Ground-state bootstrap of a triangle of double wells

On the whole of ℝ³, with ħ = 1, H = ½(p_x² + p_y² + p_z²) + V and
  V = −0.5(x² + y² + z²) + (x⁴ + y⁴ + z⁴) + 0.25[(x − z)⁴ + (y − z)⁴] + 2(x² − y²)² + 0.1x².
Bound the ground energy E₀ on both sides.

Bounds, including derived ones, are rounded outwards (lower ones down, upper ones up). Widths, growth factors and percentages come from the printed numbers, and keep two significant digits.

Expanded, V = 3.25x⁴ − x³z − 4x²y² + 1.5x²z² − xz³ + 3.25y⁴ − y³z + 1.5y²z² − yz³ + 1.5z⁴ − 0.4x² − 0.5y² − 0.5z². The ground state is invariant under (x, y, z) → (−x, −y, −z). The partial derivatives of V are
  V_x = 13x³ − 3x²z − 8xy² + 3xz² − z³ − 0.8x
  V_y = −8x²y + 13y³ − 3y²z + 3yz² − z³ − y
  V_z = −x³ + 3x²z − 3xz² − y³ + 3y²z − 3yz² + 6z³ − z
Stationarity, ⟨[H, O]⟩ = 0, gives
  O = xp_x: ⟨p_x²⟩ = 13⟨x⁴⟩ − 3⟨x³z⟩ − 8⟨x²y²⟩ + 3⟨x²z²⟩ − ⟨xz³⟩ − 0.8⟨x²⟩
  O = yp_y: ⟨p_y²⟩ = −8⟨x²y²⟩ + 13⟨y⁴⟩ − 3⟨y³z⟩ + 3⟨y²z²⟩ − ⟨yz³⟩ − ⟨y²⟩
  O = zp_z: ⟨p_z²⟩ = −⟨x³z⟩ + 3⟨x²z²⟩ − 3⟨xz³⟩ − ⟨y³z⟩ + 3⟨y²z²⟩ − 3⟨yz³⟩ + 6⟨z⁴⟩ − ⟨z²⟩
  O = xp_y − yp_x: −21⟨x³y⟩ + 3⟨x²yz⟩ + 21⟨xy³⟩ − 3⟨xy²z⟩ − ⟨xz³⟩ + ⟨yz³⟩ − 0.2⟨xy⟩ = 0
  O = xp_z − zp_x: −⟨x⁴⟩ − 10⟨x³z⟩ − ⟨xy³⟩ + 11⟨xy²z⟩ − 3⟨xyz²⟩ + 3⟨xz³⟩ + ⟨z⁴⟩ − 0.2⟨xz⟩ = 0
So E₀ = ⟨ε⟩, with ε = 9.75x⁴ − 3x³z − 12x²y² + 4.5x²z² − 3xz³ + 9.75y⁴ − 3y³z + 4.5y²z² − 3yz³ + 4.5z⁴ − 0.8x² − y² − z².

Every state has ⟨O†O⟩ ≥ 0, and the ground state also has ⟨O†[H, O]⟩ ≥ 0, as O cannot lower its energy. For O = ∂_x + W, with a polynomial W, these are ⟨P⟩ ≥ 0 and ⟨N⟩ ≥ 0, where
  P = xV_x + W² − W_x, N = ½V_xx − 2WV_x + 0.5|∇W|², and likewise in the other variables.

From below:
  O = ∂_x + 1.3x − 0.1y − 0.2z: P₁ = 13x⁴ − 3x³z − 8x²y² + 3x²z² − xz³ + 0.89x² − 0.26xy − 0.52xz + 0.01y² + 0.04yz + 0.04z² − 1.3
  O = ∂_y − 0.1x + 1.3y − 0.2z: P₂ = −8x²y² + 13y⁴ − 3y³z + 3y²z² − yz³ + 0.01x² − 0.26xy + 0.04xz + 0.69y² − 0.52yz + 0.04z² − 1.3
  O = ∂_z − 0.2x − 0.2y + 1.6z: P₃ = −x³z + 3x²z² − 3xz³ − y³z + 3y²z² − 3yz³ + 6z⁴ + 0.04x² + 0.08xy − 0.64xz + 0.04y² − 0.64yz + 1.56z² − 1.6
  ε − 0.5P₁ − 0.5P₂ − 0.5P₃ = 3.25x⁴ − x³z − 4x²y² + 1.5x²z² − xz³ + 3.25y⁴ − y³z + 1.5y²z² − yz³ + 1.5z⁴ − 1.27x² + 0.22xy + 0.56xz − 1.37y² + 0.56yz − 1.82z² + 2.1
This equals 1.2 + vᵀGv, where the positive pivots of G's Gaussian elimination show that it is a sum of squares:
  v = (z², yz, y², xz, xy, x², 1), G = [1.5, −0.5, 0.59, −0.5, −0.2, 0.58, −0.91; −0.5, 0.32, −0.5, 0.2, −0.04, 0.05, 0.28; 0.59, −0.5, 3.25, 0.04, 0, −2.1, −0.685; −0.5, 0.2, 0.04, 0.34, −0.05, −0.5, 0.28; −0.2, −0.04, 0, −0.05, 0.2, 0, 0.11; 0.58, 0.05, −2.1, −0.5, 0, 3.25, −0.635; −0.91, 0.28, −0.685, 0.28, 0.11, −0.635, 0.9], pivots ≈ 1.5, 0.15, 2.4, 0.13, 0.046, 1.0, 0.051
Hence E₀ ≥ 1.2.

From above:
  O = ∂_x + 4.7x: N₄ = −122.2x⁴ + 28.2x³z + 75.2x²y² − 28.2x²z² + 9.4xz³ + 27.02x² − 3xz − 4y² + 1.5z² + 10.645
  O = ∂_y + 4.8y: N₅ = 76.8x²y² − 124.8y⁴ + 28.8y³z − 28.8y²z² + 9.6yz³ − 4x² + 29.1y² − 3yz + 1.5z² + 11.02
  O = ∂_z + 2.8z: N₆ = 5.6x³z − 16.8x²z² + 16.8xz³ + 5.6y³z − 16.8y²z² + 16.8yz³ − 33.6z⁴ + 1.5x² − 3xz + 1.5y² − 3yz + 14.6z² + 3.42
  −ε − 0.1N₄ − 0.1N₅ − 0.2N₆ = 2.47x⁴ − 0.94x³z − 3.2x²y² + 1.68x²z² − 1.3xz³ + 2.73y⁴ − y³z + 1.74y²z² − 1.32yz³ + 2.22z⁴ − 1.802x² + 0.9xz − 1.81y² + 0.9yz − 2.22z² − 2.8505
This equals −4.55 + vᵀGv:
  v = (z², yz, y², xz, x², 1), G = [2.22, −0.66, 0.6, −0.65, 0.6, −1.11; −0.66, 0.54, −0.5, 0, 0, 0.45; 0.6, −0.5, 2.73, 0, −1.6, −0.905; −0.65, 0, 0, 0.48, −0.47, 0.45; 0.6, 0, −1.6, −0.47, 2.47, −0.901; −1.11, 0.45, −0.905, 0.45, −0.901, 1.6995], pivots ≈ 2.2, 0.34, 2.3, 0.18, 0.88, 0.061
Hence E₀ ≤ 4.55.

Give weight 1 to x, y and z and weight 2 to each momentum. Both conditions, for all O up to a total weight, and stationarity, for products of two such O, form a semidefinite program in the moments. Its least and greatest ⟨H⟩ bound E₀, and its duals are checked exactly. The width between the bounds is relative to the zero-point energy, E₀ − min V ≈ 2.53.

constraints | free moments | lower | upper | width | seconds
⟨V⟩ with position moments only | 21 | −0.1640 | none | — | 0.03
weight 2, without ⟨O†[H, O]⟩ ≥ 0 | 18 | 1.32 | none | — | 0.03
weight 2 (13 operators) | 18 | 1.32 | 4.18 | 1.1 | 0.06
weight 3 (32 operators) | 52 | 2.352 | 2.54 | 0.074 | 0.3
weight 4 (71 operators) | 109 | 2.36782 | 2.3733 | 0.0022 | 4
weight 5 (140 operators) | 225 | 2.3681169 | 2.368142 | 9.9×10⁻⁶ | 41

Trial states give E₀ ≤ 2.421 (Hartree product) and E₀ ≤ 2.3681205 (24 oscillator states a variable). The bootstrap's upper bound passes the first at weight 4.

With constraints left out at weight 4, each bound's distance from the opposite end of the best interval, [2.3681169, 2.3681205], grows by the factor in brackets:

restriction | lower | upper
no O above weight 2 mixes three variables | 2.36776 (×1.2) | 2.3737 (×1.1)
⟨O†O⟩ only without momenta | 1.63 (×2500) | 2.76 (×76)
⟨O†[H, O]⟩ ≥ 0 only to weight 3, stationarity kept | 2.352 (×54) | 2.54 (×33)
⟨O†O⟩ only to weight 3 | 2.355 (×44) | 2.441 (×14)
no O of weight 4 acts on x | 2.3597 (×28) | 2.454 (×17)

The same constraints bound other means. The further columns are uncertified.

mean of | certified at weight 4 | a loose optimum at weight 2, without ⟨O†[H, O]⟩ ≥ 0 | Hartree product state
x² | [0.2230, 0.2253] | 0.39 | 0.22
y² | [0.2256, 0.2280] | 0.40 | 0.22
z² | [0.25960, 0.26059] | 0.33 | 0.24
xy | [0.00657, 0.00741] | 0.030 | 0 within 10⁻⁴
yz | [0.0308, 0.0319] | 0.066 | 0 within 10⁻⁴
xz | [0.03024, 0.03124] | 0.064 | 0 within 10⁻⁴
x⁴ | [0.1326, 0.1337] | 0.16 | 0.12
p_x² | [1.1870, 1.1915] | 0.66 | 1.20

O = 0.57x + 0.52y + z − 0.07x³ + 0.07x²y has zero mean, ⟨O[H, O]⟩ ≤ 0.7833 and ⟨O²⟩ ≥ 0.457, so E₁ − E₀ ≤ 1.715 (diagonalization gives 1.691). The variance of y is at least 0.225, so the dipole sum rule makes its polarizability at least 4 × 0.225² ≥ 0.202. A Gaussian with variances 0.2, 0.2 and 0.24 gives E₀ ≤ 2.495, above the best upper bound by 5.0% of the zero-point energy.